Lower bounds from smaller clusters, for charges (−2, −3, +2, +3) of masses (3, 3, 1.5, 1)

Four point charges move in continuous three-dimensional space, with H = Σ pᵢ²/2mᵢ + Σᵢ<ⱼ qᵢqⱼ/rᵢⱼ and ħ = 1. Particles 1 to 4 have charges −2, −3, +2, +3 and masses 3, 3, 1.5, 1. E is the bottom of the spectrum, at zero total momentum. Labels such as 13 name groups of particles. Bound E by splitting H.

Bounds are rounded outwards (lower ones down, upper ones up), with each ν in the sums over pairs rounded down. Gaps, and percentages of them, come from the printed numbers.

If H is split into pieces, E is at least the sum of their ground energies. An attraction −g/r with kinetic energy νk²/2, where the momentum k is conjugate to the separation, has the ground energy −g²/(2ν). An isolated pair has ν = 1/mᵢ + 1/mⱼ:
attracting pairs | g | ν | energy alone
13 | 4 | 1 | −8
14 | 6 | 4/3 | −13.5
23 | 6 | 1 | −18
24 | 9 | 4/3 | −30.38

Drop the repulsions (12, 34) and divide each particle's kinetic energy equally among its attractions. Rounded down, the pairs get ν₁₃ = ν₂₃ = 0.5; ν₁₄ = ν₂₄ = 2/3, so E ≥ −½[16/0.5 + 36/(2/3) + 36/0.5 + 81/(2/3)] = −139.75. Better, particle 1 gives 0.39 to 13 and 0.61 to 14; 2 gives 0.41 to 23 and 0.59 to 24; 3 gives 0.36 to 13 and 0.64 to 23; 4 gives 0.36 to 14 and 0.64 to 24. Then ν₁₃ = 0.37; ν₁₄ = ν₂₃ = 0.5633; ν₂₄ = 0.8366, and E ≥ −½[16/0.37 + 2 × 36/0.5633 + 81/0.8366] ≥ −133.95.

At zero total momentum p₁ can be eliminated, and any combination Σcₙpₙ with cⱼ − cᵢ = 1 (and c₁ = 0) is conjugate to the separation of i and j. A semidefinite program picks
k₁₃ = 0.49p₂ + p₃ + 0.37p₄, ν₁₃ = 0.562
k₁₄ = 0.53p₂ + 0.38p₃ + p₄, ν₁₄ = 0.831
k₂₃ = −0.39p₂ + 0.61p₃ − 0.18p₄, ν₂₃ = 0.77
k₂₄ = −0.4p₂ − 0.16p₃ + 0.6p₄, ν₂₄ = 1.102
To three decimals, Σνk² is 0.662p₂² + 0.997p₃² + 1.33p₄² + 0.66p₂·p₃ + 0.664p₂·p₄ + 0.667p₃·p₄, and twice the kinetic energy is 0.667p₂² + p₃² + 1.333p₄² + 0.667p₂·p₃ + 0.667p₂·p₄ + 0.667p₃·p₄. Unrounded, the latter minus the former is positive semidefinite. So E ≥ −½[16/0.562 + 36/0.831 + 36/0.77 + 81/1.102] ≥ −96.03.

A triple can also keep part of a repulsion. Each takes a positive part of the kinetic form, which fixes its three ν (rounded here, with their shares of the isolated values; the rest of each is spent in triples that lack that pair). Its energy is at least inf (hφ)/φ for its Hamiltonian h and any φ > 0 (Barta). Here log φ is a polynomial of 255 terms in compactified distances, and Bernstein expansions verify the infimum. With optimized shares:
134: potential −1.56/r₁₃ − 1.02/r₁₄ + 1.2/r₃₄, with ν₁₃ = 0.3355 (34%), ν₁₄ = 0.2054 (15%), ν₃₄ = 0.0368 (2.2%). Its pair 13 alone would have −3.627, and the triple is above −3.653.
234: potential −4.5/r₂₃ − 4.41/r₂₄ + 4.8/r₃₄, with ν₂₃ = 0.6270 (63%), ν₂₄ = 0.5881 (44%), ν₃₄ = 0.3326 (20%). Its pair 24 alone would have −16.53, and the triple is above −16.762.
123: potential −2.44/r₁₃ − 1.5/r₂₃ + 1.56/r₁₂, with ν₁₃ = 0.5399 (54%), ν₂₃ = 0.3259 (33%), ν₁₂ = 0.0502 (7.5%). Its pair 13 alone would have −5.514, and the triple is above −5.974.
124: potential −4.98/r₁₄ − 4.59/r₂₄ + 4.44/r₁₂, with ν₁₄ = 0.9855 (74%), ν₂₄ = 0.7379 (55%), ν₁₂ = 0.0911 (14%). Its pair 24 alone would have −14.28, and the triple is above −16.272.
So E ≥ −3.653 − 16.762 − 5.974 − 16.272 ≥ −42.67.

From above, 200 correlated Gaussians give E ≤ −38.78, in ball arithmetic. Relative to that energy:
pieces | E ≥ | gap | seconds
pairs, equal shares | −139.75 | 260% | –
pairs, tuned shares | −133.95 | 245% | –
pairs, mixed momenta | −96.03 | 148% | 0.03
triples | −42.67 | 10% | 88
Thus −42.67 ≤ E ≤ −38.78, from the row for triples. Triples close 93% of the gap that pairs leave.

The rest is uncertified. The triples' own trial energies add up to −42.40, so up to about 6.9% of their gap comes from bounding them, and the rest from the splitting. With the repulsions dropped, the best triples would give about −92.5. In the Gaussian state the repulsion is 13.4 (12) and 13.3 (34), or 47% of the pairs' gap of 57.25. Each triple's mean in that state exceeds its bound. The last column is the loss, relative to |E|, of the best splitting without that triple and its copies.
triple | mean | excess, over all copies | loss without it
134 | −2.978 | 0.675 | 2.9%
234 | −15.331 | 1.431 | 30%
123 | −5.342 | 0.632 | 4.2%
124 | −15.136 | 1.136 | 38%

The relaxations' optimal ⟨1/r⟩, beside the Gaussian state's:
pairs | coupling | pairs' optimum | triples' optimum | Gaussians
12 | +6 | dropped | 2.5 | 2.23
13 | −4 | 7.12 | 3.9 | 3.69
14 | −6 | 7.22 | 3.6 | 2.62
23 | −6 | 7.79 | 4.1 | 3.02
24 | −9 | 8.17 | 5.6 | 6.18
34 | +6 | dropped | 2.1 | 2.21